Relaxation rate of a facilitated spin chain with a softened constraint

In equilibrium the sites of an infinite chain independently hold 0 or 1, with probabilities 2/3 and 1/3. Site i is redrawn at rate 1 if at least one of the sets {i − 1}, {i + 1, i + 2} and {i + 2, i + 3} holds only 1's, and at rate 1/20 otherwise. Bound the generator's gap Δ.

All bounds are rounded outwards (lower ones down, upper ones up). The percentage width comes from the printed bounds, as does the percentage after “at least”, which is rounded down.

Minus the generator is H = Σhᵢ, where hᵢ = g(1 − average over site i), and the rate g depends on the context, which is written with a dot for that site. Comparison with independent sites gives Δ ≥ 1/20.

On 2 free sites (in parentheses) between fixed ones, the nonzero blocks of H are
0(00,01,10,11)000 (and 2 more with this spectrum): [[2,−1,−1,0], [−2,3,0,−1], [−2,0,22,−20], [0,−2,−40,42]]/60, characteristic polynomial x(20x − 1)(600x² − 660x + 41), eigenvalues 0, 1/20, (33 − √843)/60, (33 + √843)/60
0(00,01,10,11)011: [[21,−20,−1,0], [−40,41,0,−1], [−2,0,22,−20], [0,−2,−40,42]]/60, eigenvalues 0, 1/20, 1, 21/20
0(00,01,10,11)100 (and 1 more with this spectrum): [[2,−1,−1,0], [−2,22,0,−20], [−2,0,22,−20], [0,−40,−40,80]]/60, characteristic polynomial x(30x − 11)(30x² − 52x + 3), eigenvalues 0, (26 − √586)/30, 11/30, (26 + √586)/30
0(00,01,10,11)110 (and 4 more with this spectrum): [[2,−1,−1,0], [−2,3,0,−1], [−2,0,3,−1], [0,−2,−2,4]]/3, eigenvalues 0, 1 (×2), 2
1(00,01,10,11)000 (and 4 more with this spectrum): [[21,−1,−20,0], [−2,22,0,−20], [−40,0,60,−20], [0,−40,−40,80]]/60, characteristic polynomial x(x − 1)(60x² − 123x + 25), eigenvalues 0, 0.229, 1, 1.82

On 3 free sites, the slowest blocks of H are
0(000,001,010,011,100,101,110,111)000 (and 2 more with this spectrum): [[3,−1,−1,0,−1,0,0,0], [−2,4,0,−1,0,−1,0,0], [−2,0,23,−20,0,0,−1,0], [0,−2,−40,62,0,0,0,−20], [−2,0,0,0,23,−1,−20,0], [0,−2,0,0,−2,24,0,−20], [0,0,−2,0,−40,0,62,−20], [0,0,0,−40,0,−40,−40,120]]/60, eigenvalues 0, 0.0593, 0.0799, 0.145, 0.303, …
0(000,001,010,011,100,101,110,111)011: [[22,−20,−1,0,−1,0,0,0], [−40,42,0,−1,0,−1,0,0], [−2,0,23,−20,0,0,−1,0], [0,−2,−40,62,0,0,0,−20], [−2,0,0,0,42,−20,−20,0], [0,−2,0,0,−40,62,0,−20], [0,0,−2,0,−40,0,62,−20], [0,0,0,−40,0,−40,−40,120]]/60, eigenvalues 0, 0.0593, 0.157, 1, 1.04, …

Upper bounds. A test function Σₓe^(ikx)uₓ gives Δ ≤ f/S, its Dirichlet form over its variance, per site. Below, [w] is 1 where the string w occurs and 0 elsewhere. For u = [000000] at k = 0, f sums probability × rate × |change|² over one direction of each move that contributes: 00000(1→0)00000 0.00578 × 1/30 × 36; 00000(1→0)00001 0.00289 × 1/30 × 25; 00000(1→0)0001 256/59049 × 1/30 × 16; 00000(1→0)001 128/19683 × 1/30 × 9; 00000(1→0)010 128/19683 × 1/30 × 4; 00000(1→0)011 64/19683 × 2/3 × 4; 00000(1→0)10 64/6561 × 1/30 × 1; 00000(1→0)11 32/6561 × 2/3 × 1; 10000(1→0)00000 0.00289 × 1/30 × 25; 10000(1→0)00001 0.00145 × 1/30 × 16; 10000(1→0)0001 128/59049 × 1/30 × 9; 10000(1→0)001 64/19683 × 1/30 × 4; 10000(1→0)010 64/19683 × 1/30 × 1; 10000(1→0)011 32/19683 × 2/3 × 1; 1000(1→0)00000 256/59049 × 1/30 × 16; 1000(1→0)00001 128/59049 × 1/30 × 9; 1000(1→0)0001 64/19683 × 1/30 × 4; 1000(1→0)001 32/6561 × 1/30 × 1; 100(1→0)00000 128/19683 × 1/30 × 9; 100(1→0)00001 64/19683 × 1/30 × 4; 100(1→0)0001 32/6561 × 1/30 × 1; 10(1→0)00000 64/6561 × 1/30 × 4; 10(1→0)00001 32/6561 × 1/30 × 1; 1(1→0)00000 32/2187 × 2/3 × 1. S is the Fourier sum of the covariances at all distances, and both come from unrounded values. The best few distinct bounds from each length of string, with k the best multiple of π/2 or π/3 for each u:
u | mean | covariance at distance 0, 1, … | k | S | f | Δ ≤
[0] | 2/3 | 2/9 | 0 | 2/9 | 392/3645 | 196/405
[00] | 4/9 | 20/81, 8/81 | 0 | 4/9 | 94/729 | 47/162
[01] | 2/9 | 14/81, −4/81 | π | 22/81 | 82/729 | 41/99
[000] | 8/27 | 152/729, 80/729, 32/729 | 0 | 376/729 | 128/1215 | 48/235
[001] | 4/27 | 92/729, −16/729, −16/729 | π/2 | 124/729 | 62/729 | 1/2
[0000] | 16/81 | 1040/6561, 608/6561, 320/6561, 128/6561 | 0 | 3152/6561 | 0.0828 | 0.173
[00000] | 32/243 | 0.114, 0.0704, 0.0412, 0.0217, … | 0 | 0.398 | 0.0644 | 0.162
[000000] | 64/729 | 0.0801, 0.0508, 0.0313, 0.0183, … | 0 | 0.308 | 0.0495 | 0.161
Optimizing u on 2, 3, 7, 9 sites (2, 4, 64, 256 parameters, 0.5 s) gives Δ ≤ 0.278, 0.196, 0.1240, 0.1222 at k = 0.

Lower bounds. Let εₘ be the least nonzero level of m consecutive terms with the worst fixed boundary. Terms more than 3 apart commute, so their products are ≥ 0, and ‖h‖ ≤ 1. Squaring the block and adding its translates, as Knabe did, then gives Δ ≥ (mεₘ − 3²)/(m − 3), which no length below makes positive. More flexibly, a semidefinite program makes Σᵢⱼhᵢhⱼ/(m − |i − j|) − γΣhᵢ/m + Y⊗1 − 1⊗Y ≥ 0 on the block, where Y acts on the excited states of m − 1 terms, within each class of strings that they connect. Over all translates Y cancels and only distant products are missing, so H² ≥ γH and Δ ≥ γ.
m | largest matrix | εₘ ≥ | that boundary | unknowns in Y | γ | seconds
4 | 16 | 0.0692 | 0…000 | 448 | 0.0574 | 0.1
5 | 32 | 0.0782 | 0…000 | 1920 | 0.110 | 2
6 | 64 | 0.0855 | 0…000 | 7936 | 0.1172 | 85
7 | 128 | 0.0908 | 0…000 | – | not run | 0.1
8 | 256 | 0.0941 | 0…000 | – | not run | 0.5

What mattered at m = 5. Each version of that inequality is limited by a worst block state (uncertified), whose products at distance 0, 1, … add up to about the best γ, in units of its energy. With Y = 0 it has 44, 27, 5, 19, 5% of its energy on successive terms (averaged over degenerate states), whereas Y forces equal shares.
version | % of its energy in the leading contexts | products by distance | γ
Y = 0 | 0·011: 24, 0·000: 14, 1·010: 12, 0·010: 10, the rest: 40 | 0.627, 0.120, −0.437, −0.687, 0.009 | none
no products beyond distance 3 | 0·000: 48, 1·000: 11, 0·001: 10, 0·011: 8, the rest: 23 | 0.3928, −0.1199, −0.1323, −0.0589 | 0.0816
full | 0·000: 63, 1·000: 11, 0·001: 6, 0·011: 6, the rest: 14 | 0.300, −0.098, −0.062, −0.046, 0.017 | 0.110

So 0.1172 ≤ Δ ≤ 0.1222, a width of 4.1% of the upper bound. The level ε₈ ≤ 0.0942, with 18, 12, 12, 12, 14, 16, 16, <1% of its energy on successive terms (averaged over its degenerate states), lies at least 19% below Δ: the ends put it inside the bulk gap.